Testing eight moments of three qubits

X, Y, Z are Pauli matrices. Does any state have these means?
  (a) ⟨X₁X₂⟩ = 0.4, ⟨X₁Z₂⟩ = 0.4, ⟨X₁Z₃⟩ = 0.4, ⟨X₂Z₃⟩ = 0.2, ⟨Y₁Y₂⟩ = −0.4, ⟨Z₁X₂⟩ = −0.2, ⟨Z₁Z₂⟩ = 0.8, ⟨Z₂Z₃⟩ = 1
  (b) ⟨X₁X₂⟩ = 0, ⟨X₁Z₂⟩ = −0.1, ⟨X₁Z₃⟩ = −0.1, ⟨X₂Z₃⟩ = −0.7, ⟨Y₁Y₂⟩ = 0.6, ⟨Z₁X₂⟩ = 0.7, ⟨Z₁Z₂⟩ = −0.3, ⟨Z₂Z₃⟩ = 0
  (c) ⟨X₁X₂⟩ = −0.6, ⟨X₁Z₂⟩ = 0.2, ⟨X₁Z₃⟩ = 0.4, ⟨X₂Z₃⟩ = −0.4, ⟨Y₁Y₂⟩ = −1, ⟨Z₁X₂⟩ = 0.2, ⟨Z₁Z₂⟩ = −0.8, ⟨Z₂Z₃⟩ = 0.4
  (d) ⟨X₁X₂⟩ = 0.2, ⟨X₁Z₂⟩ = −0.4, ⟨X₁Z₃⟩ = 0.2, ⟨X₂Z₃⟩ = 0.5, ⟨Y₁Y₂⟩ = 0.2, ⟨Z₁X₂⟩ = −0.1, ⟨Z₁Z₂⟩ = 0.6, ⟨Z₂Z₃⟩ = −0.8

(a) For A = x₁·iY₁ + x₂·Z₁X₂ + x₃·Z₁Z₂ + x₄·iY₂ + x₅·Z₁Z₃ with real x, every state has ⟨A†A⟩ = xᵀMx ≥ 0. Here Mᵢⱼ is the real part of ⟨Oᵢ†Oⱼ⟩, for the operators O in A:
  M₁₁ = 1; M₁₂ = ⟨X₁X₂⟩; M₁₃ = ⟨X₁Z₂⟩; M₁₄ = ⟨Y₁Y₂⟩; M₁₅ = ⟨X₁Z₃⟩
  M₂₂ = 1; M₂₃ = 0; M₂₄ = −⟨Z₁Z₂⟩; M₂₅ = ⟨X₂Z₃⟩
  M₃₃ = 1; M₃₄ = ⟨Z₁X₂⟩; M₃₅ = ⟨Z₂Z₃⟩
  M₄₄ = 1; M₄₅ = 0
  M₅₅ = 1
With the given numbers, M = [[1, 0.4, 0.4, −0.4, 0.4], [0.4, 1, 0, −0.8, 0.2], [0.4, 0, 1, −0.2, 1], [−0.4, −0.8, −0.2, 1, 0], [0.4, 0.2, 1, 0, 1]]. No principal 2 × 2 minor is negative. Completing squares,
  5xᵀMx = (1/5)(2x₁ + 5x₂ − 4x₄ + x₅)² + (1/5)(2x₁ + 5x₃ − x₄ + 5x₅)² + (1/40)(8x₄ + 9x₅)² + (1/85)(17x₁ − 2x₅)² − (309/136)x₅².

The squared forms are independent, so a negative coefficient makes xᵀMx negative for some x, and no state has these means. For example, A = Z₁X₂ + Z₁Z₂ + iY₂ − Z₁Z₃ demands 4 − 2⟨Z₁Z₂⟩ − 2⟨X₂Z₃⟩ + 2⟨Z₁X₂⟩ − 2⟨Z₂Z₃⟩ ≥ 0, but 4 − 2·0.8 − 2·0.2 + 2·(−0.2) − 2 = −0.4.

(b) With the given numbers, M = [[1, 0, −0.1, 0.6, −0.1], [0, 1, 0, 0.3, −0.7], [−0.1, 0, 1, 0.7, 0], [0.6, 0.3, 0.7, 1, 0], [−0.1, −0.7, 0, 0, 1]]. Completing squares,
  10xᵀMx = (1/10)(10x₂ + 3x₄ − 7x₅)² + (1/10)(−x₁ + 10x₃ + 7x₄)² + (1/420)(67x₁ + 42x₄ + 21x₅)² + (1/180)(−29x₁ + 27x₅)² − (344/63)x₁².

No state has these means: A = iY₁ + Z₁X₂ + Z₁Z₂ − 2iY₂ + Z₁Z₃ demands 8 + 2⟨X₁X₂⟩ + 2⟨X₁Z₂⟩ − 4⟨Y₁Y₂⟩ + 2⟨X₁Z₃⟩ + 4⟨Z₁Z₂⟩ + 2⟨X₂Z₃⟩ − 4⟨Z₁X₂⟩ + 2⟨Z₂Z₃⟩ ≥ 0, but 8 + 2·(−0.1) − 4·0.6 + 2·(−0.1) + 4·(−0.3) + 2·(−0.7) − 4·0.7 = −0.2.

(c) With the given numbers, M = [[1, −0.6, 0.2, −1, 0.4], [−0.6, 1, 0, 0.8, −0.4], [0.2, 0, 1, 0.2, 0.4], [−1, 0.8, 0.2, 1, 0], [0.4, −0.4, 0.4, 0, 1]]. Completing squares,
  5xᵀMx = (1/5)(−3x₁ + 5x₂ + 4x₄ − 2x₅)² + (1/5)(x₁ + 5x₃ + x₄ + 2x₅)² + (1/10)(−7x₁ + 4x₄ + 3x₅)² + (5/2)(x₁ + x₅)² − (22/5)x₁².

No state has these means: A = iY₁ − Z₁X₂ + 2iY₂ − Z₁Z₃ demands 7 − 2⟨X₁X₂⟩ + 4⟨Y₁Y₂⟩ − 2⟨X₁Z₃⟩ + 4⟨Z₁Z₂⟩ + 2⟨X₂Z₃⟩ ≥ 0, but 7 − 2·(−0.6) + 4·(−1) − 2·0.4 + 4·(−0.8) + 2·(−0.4) = −0.6.

(d) With the given numbers, M = [[1, 0.2, −0.4, 0.2, 0.2], [0.2, 1, 0, −0.6, 0.5], [−0.4, 0, 1, −0.1, −0.8], [0.2, −0.6, −0.1, 1, 0], [0.2, 0.5, −0.8, 0, 1]]. Completing squares,
  10xᵀMx = (1/10)(2x₁ + 10x₂ − 6x₄ + 5x₅)² + (1/10)(−4x₁ + 10x₃ − x₄ − 8x₅)² + (11/10)(−2x₁ + 2x₄ + x₅)² + (18/5)(x₁ + 2x₄)² − (25/2)x₄².

No state has these means: A = iY₁ − 2Z₁X₂ + 2Z₁Z₂ − iY₂ + 2Z₁Z₃ demands 14 − 4⟨X₁X₂⟩ + 4⟨X₁Z₂⟩ − 2⟨Y₁Y₂⟩ + 4⟨X₁Z₃⟩ − 4⟨Z₁Z₂⟩ − 8⟨X₂Z₃⟩ − 4⟨Z₁X₂⟩ + 8⟨Z₂Z₃⟩ ≥ 0, but 14 − 4·0.2 + 4·(−0.4) − 2·0.2 + 4·0.2 − 4·0.6 − 8·0.5 − 4·(−0.1) + 8·(−0.8) = −0.4.